Charge transfer with three strictly correlated electrons on 10 sites of a Lieb lattice

A finite lattice model has three electrons, at most one per site. The sites are A (1,0), B (1,1), C (2,1), D (3,1), E (3,2), F (0,3), G (1,3), H (2,3), J (3,3), K (1,4):

    A
    B C D
        E
  F G H J
    K

The Coulomb pair energy 100/r is rounded to w = 100, 71, 50, 45, 35, 33, 32, 28, 25 at squared distances r² = 1, 2, 4, 5, 8, 9, 10, 13, 16. For 0 ≤ x ≤ 0.9 the mean occupations are ρ = A 0.3, B 0.7, C 0.3, D 0.1, E 0.1, F x, G 0.3, H 0.2, J 0.1, K 0.9 − x. A plan is a mixture of configurations (lists of occupied sites) with these means, and V(x) is the least mean repulsion of any plan.

The pair energies are
    B   C   D   E  F   G   H   J   K
A 100  71  45  35 32  33  32  28  25
B     100  50  45 45  50  45  35  33
C         100  71 35  45  50  45  32
D             100 28  35  45  50  28
E                 32  45  71 100  35
F                    100  50  33  71
G                        100  50 100
H                            100  71
J                                 45

Lower bounds. For a potential u on the sites, let c be the least of repulsion minus summed u over the 120 configurations. Averaging over a plan gives V(x) ≥ c + Σ u_i ρ_i(x), a line of slope u_F − u_K. Each u below is optimal at the stated x, and a configuration that attains c is in brackets.
1. At x = 0, u = (28, 53, 42, 0, 2, 38, 72, 38, 2, 51) has c = 149 − 142 = 7 (ACG) and Σuρ = 133.6 − 13x, so V ≥ 140.6 − 13x.
2. At x = 0.9, u = (40, 70, 55, 10, 9, 71, 82, 27, 0, 36) has c = 138 − 166 = −28 (ACF) and Σuρ = 141.8 + 35x, so V ≥ 113.8 + 35x.
3. Lines 1 and 2 cross at x ≈ 0.56, where u = (35, 61, 50, 7, 9, 45, 57, 27, 0, 36) has c = 149 − 142 = 7 (ACG) and Σuρ = 124.7 + 9x, so V ≥ 131.7 + 9x.
4. Lines 1 and 3 cross at x ≈ 0.40, where u = (28, 54, 43, 0, 2, 38, 59, 29, 2, 38) has c = 149 − 130 = 19 (ACG) and Σuρ = 117.2, so V ≥ 136.2.
5. Lines 2 and 3 cross at x ≈ 0.69, where u = (35, 61, 50, 10, 9, 48, 60, 27, 0, 36) has c = 149 − 145 = 4 (ACG) and Σuρ = 125.9 + 12x, so V ≥ 129.9 + 12x.
6. Lines 1 and 4 cross at x ≈ 0.34, where u = (28, 54, 43, 0, 2, 38, 68, 38, 2, 47) has c = 149 − 139 = 10 (ACG) and Σuρ = 129.8 − 9x, so V ≥ 139.8 − 9x.

Upper bounds. At both ends, and wherever the highest line changes, a plan attains it:
x = 0: 0.2 ACK + 0.2 BGK + 0.2 BHK + 0.1 ACG + 0.1 BDK + 0.1 BEK + 0.1 BJK costs 0.2·128 + 0.2·183 + 0.2·149 + 0.1·149 + 0.1·111 + 0.1·113 + 0.1·113 = 140.6.
Lines 1 and 6, x = 0.8/4 = 0.2: 0.3 ACG + 0.2 BFK + 0.2 BHK + 0.1 BDK + 0.1 BEK + 0.1 BJK costs 0.3·149 + 0.2·149 + 0.2·149 + 0.1·111 + 0.1·113 + 0.1·113 = 138.
Lines 6 and 4, x = 3.6/9 = 0.4: 0.3 ACG + 0.2 BFH + 0.2 BFK + 0.1 BDK + 0.1 BEK + 0.1 BJK costs 0.3·149 + 0.2·140 + 0.2·149 + 0.1·111 + 0.1·113 + 0.1·113 = 136.2.
Lines 4 and 3, x = 4.5/9 = 0.5: 0.3 ACG + 0.2 BFH + 0.2 BFK + 0.1 BDK + 0.1 BEK + 0.1 BFJ costs 0.3·149 + 0.2·140 + 0.2·149 + 0.1·111 + 0.1·113 + 0.1·113 = 136.2.
Lines 3 and 5, x = 1.8/3 = 0.6: 0.3 ACG + 0.2 BFH + 0.2 BFK + 0.1 BDK + 0.1 BEF + 0.1 BFJ costs 0.3·149 + 0.2·140 + 0.2·149 + 0.1·111 + 0.1·122 + 0.1·113 = 137.1.
Lines 5 and 2, x = 16.1/23 = 0.7: 0.3 ACG + 0.2 BFH + 0.2 BFK + 0.1 BDF + 0.1 BEF + 0.1 BFJ costs 0.3·149 + 0.2·140 + 0.2·149 + 0.1·123 + 0.1·122 + 0.1·113 = 138.3.
x = 0.9: 0.2 ACF + 0.2 BFG + 0.2 BFH + 0.1 ACG + 0.1 BDF + 0.1 BEF + 0.1 BFJ costs 0.2·138 + 0.2·195 + 0.2·140 + 0.1·149 + 0.1·123 + 0.1·122 + 0.1·113 = 145.3.
Mixing neighbouring plans attains it in between, so V is exact throughout. Its greatest sag below its end-to-end chord is 7.01, and relative to that the largest gap was 48% with 2 lines, 12% with 3 and 7.9% with 4 or 5.

At a kink two potentials are optimal, so their difference stops a combination of counts n from fluctuating:
x | slope | in every optimal plan
0.2 | −13 → −9 | n(BC) − 4n(GK) = −3
0.4 | −9 → 0 | n(GHK) = 1
0.5 | 0 → 9 | n(GHJK) = 1
0.6 | 9 → 12 | n(DFG) = 1
0.7 | 12 → 35 | 23n(F) + 22n(G) + 9n(B) + 5n(AC) = 32, and also n(AF) = 1
For any bias b between 12 and 35, V(x) − bx is least at x = 0.7.